Order of two Bloch levels at Γ in a tetragonal lattice with space group P4nc

A particle in the infinite continuum has H = −∇² + V, with

V = −0.8 C₁ + C₂ − C₃ + 0.5 C₄
C₁ = cos x cos z + cos y cos z
C₂ = cos x sin z + cos y sin z
C₃ = sin 2x sin y − sin x sin 2y
C₄ = sin 2z

The coordinates are the phases bᵢ·r of the cell's reciprocal basis, so ∇² = ∂x² + ∂y² + 1.5∂z², with energies in units of ħ²b₁²/2m. Reciprocal vectors G = (h, j, l) have integer entries, and |G|² = h² + j² + 1.5l².

At Bloch vector k = (0, 0, 0), sector A is even under (x, y, z) → (x + π, −y + π, z + π), and odd under (−x + π, y + π, z + π). Sector B is even under (−y + π, −x + π, z + π), and odd under (−x + π, y + π, z + π). Bound their lowest levels, E_A and E_B, and Δ = E_B − E_A.

Bounds are rounded outwards (lower ones down, upper ones up), and each term in a sum's upper bound is rounded up. Percentages, and bounds on Δ for this V, come from the printed numbers.

Term by term V ≥ −(0.8×2 + 1×2 + 1×2 + 0.5×1) = −6.1, and subdividing the cell proves V ≥ v = −3.06.

Sector A has symmetrized waves of kinetic energy 1, 2, 2.5, …, of which ten are needed.

function | kinetic energy t | mean square
f₁ = sin y | 1 | 1/2
f₂ = sin x cos y | 2 | 1/4
f₃ = cos x sin y sin z | 3.5 | 1/8
f₄ = cos x sin y cos z | 3.5 | 1/8
f₅ = sin 2x | 4 | 1/2
f₆ = sin 2y sin z | 5.5 | 1/4
f₇ = sin 2y cos z | 5.5 | 1/4
f₈ = sin y sin 2z | 7 | 1/4
f₉ = sin 2x cos 2y | 8 | 1/4
f₁₀ = sin x cos 3y | 10 | 1/4

C₁f₁ = f₄ + (1/2) f₇
C₂f₁ = f₃ + (1/2) f₆
C₃f₁ = −(1/2) f₂ + (1/2) f₅ − (1/2) f₉ + (1/2) f₁₀
C₄f₁ = f₈
Vf₁ = 0.5 f₂ + f₃ − 0.8 f₄ − 0.5 f₅ + 0.5 f₆ − 0.4 f₇ + 0.5 f₈ + 0.5 f₉ − 0.5 f₁₀

So f₁ has energy θ = 1, and squared couplings (after normalization) w₂ = 0.5²/2 = 0.125, w₃ = 1²/4 = 0.25, w₄ = 0.8²/4 = 0.16, w₅ = 0.5² = 0.25, w₆ = 0.5²/2 = 0.125, w₇ = 0.4²/2 = 0.08, w₈ = 0.5²/2 = 0.125, w₉ = 0.5²/2 = 0.125 and w₁₀ = 0.5²/2 = 0.125. Orthogonal to f₁, H ≥ t + v ≥ 2 − 3.06 = −1.06. By the Schur complement, any E below −1.06 with Σ w/(t + v − E) ≤ θ − E is a lower bound. At E = −1.14 the sum is 0.125/0.08 + 0.41/1.58 + 0.25/2.08 + 0.205/3.58 + 0.125/5.08 + 0.125/6.08 + 0.125/8.08 ≤ 1.563 + 0.260 + 0.121 + 0.058 + 0.025 + 0.021 + 0.016 = 2.064, and θ − E = 2.14, so E_A ≥ −1.14. Temple's inequality gives nothing from f₁, since −1.06, the bound on the sector's second level, doesn't exceed θ. V averages 0 in f₂, so f₁ + u f₂ has energy (1 + 0.5 u + u²)/(1 + 0.5 u²), and u = −0.45 gives E_A ≤ 0.89.

Sector B starts at t = 1, 2, 5, …, of which seven are needed.

function | t | mean square
g₁ = cos x − cos y | 1 | 1
g₂ = sin x sin y | 2 | 1/4
g₃ = cos 2x cos z − cos 2y cos z | 5.5 | 1/2
g₄ = cos 2x sin z − cos 2y sin z | 5.5 | 1/2
g₅ = cos x sin 2z − cos y sin 2z | 7 | 1/2
g₆ = sin 2x sin 2y | 8 | 1/4
g₇ = sin 3x sin y + sin x sin 3y | 10 | 1/2

C₁g₁ = (1/2) g₃
C₂g₁ = (1/2) g₄
C₃g₁ = g₂ − g₆ + (1/2) g₇
C₄g₁ = g₅
Vg₁ = −g₂ − 0.4 g₃ + 0.5 g₄ + 0.5 g₅ + g₆ − 0.5 g₇

Here θ = 1, and w₂ = 1²/4 = 0.25, w₃ = 0.4²/2 = 0.08, w₄ = 0.5²/2 = 0.125, w₅ = 0.5²/2 = 0.125, w₆ = 1²/4 = 0.25 and w₇ = 0.5²/2 = 0.125. E must stay below 2 − 3.06 = −1.06. At E = −1.19 the sum is 0.25/0.13 + 0.205/3.63 + 0.125/5.13 + 0.25/6.13 + 0.125/8.13 ≤ 1.924 + 0.057 + 0.025 + 0.041 + 0.016 = 2.063, and θ − E = 2.19, so E_B ≥ −1.19. Temple fails, as −1.06 ≤ θ. V averages 0 in g₂, so g₁ + u g₂ has energy (1 − 0.5 u + 0.5 u²)/(1 + 0.25 u²), and u = 0.83 gives E_B ≤ 0.80.

So far −2.08 ≤ Δ ≤ 1.94, which leaves the order open. Now let P project on a sector's n functions of least kinetic energy, listed above or not. Ritz's upper bound ignores the rest. Schur's lower bound keeps the couplings to them, but lowers V to −3.06 among them. Aronszajn's lowers W = V + 3.06 ≥ 0 to WP(PWP)⁻¹PW, and also bounds the second level, which Temple's inequality needs.

sector | n | Ritz (upper) | Schur | Aronszajn | Temple | (upper − best lower)/splitting | time
A | 1 | 1.00 | −1.14 | −1.09 | no bound | 1906% | 5 ms
A | 4 | 0.86 | −0.18 | 0.00 | no bound | 784% | 5 ms
A | 9 | 0.68 | 0.44 | 0.47 | −0.75 | 191% | 6 ms
A | 20 | 0.572 | 0.544 | 0.545 | 0.279 | 25% | 7 ms
A | 47 | 0.5536 | 0.5517 | 0.5517 | 0.5197 | 1.7% | 12 ms
A | 104 | 0.552065 | 0.552047 | 0.552047 | 0.551449 | 0.016% | 27 ms
A | 230 | 0.55204889 | 0.55204886 | 0.55204885 | 0.55204738 | 2.7×10⁻⁵% | 0.1 s
B | 1 | 1.00 | −1.19 | −1.10 | no bound | 1915% | 4 ms
B | 3 | 0.79 | 0.55 | 0.57 | 0.07 | 201% | 4 ms
B | 7 | 0.74 | 0.61 | 0.62 | 0.31 | 109% | 4 ms
B | 16 | 0.6642 | 0.6610 | 0.6611 | 0.6394 | 2.8% | 5 ms
B | 37 | 0.66185 | 0.66170 | 0.66170 | 0.65985 | 0.14% | 8 ms
B | 83 | 0.66172186 | 0.66172121 | 0.66172121 | 0.66170621 | 0.00059% | 16 ms

Hence 0.10967232 ≤ Δ ≤ 0.10967300, and A is lower. Among all the levels at this k (uncertified), E_A is shared by bands 3 and 4 and E_B is band 5.

First-order perturbation theory gives Δ = 0, missing the splitting. Second order gives 1 − 0.125/1 − 0.41/2.5 − 0.25/3 − 0.205/4.5 − 0.125/6 − 0.125/7 − 0.125/9 ≈ 0.5295 for A, which is provably too low, by about 21% of |Δ|. For B it gives 1 − 0.25/1 − 0.205/4.5 − 0.125/6 − 0.25/7 − 0.125/9 ≈ 0.6340, which is provably too low, by about 25% of |Δ|.

With λV in place of V, the two unrounded second-order sums predict Δ ≈ 0.10448 λ².

λ | predicted | certified Δ
−1 | 0.104 | [0.0680, 0.0681]
0.25 | 0.00653 | [0.00690, 0.00691]
0.5 | 0.0261 | [0.0282, 0.0283]
1 | 0.104 | [0.109, 0.110]
2 | 0.418 | [0.352, 0.353]
4 | 1.67 | [0.843, 0.844]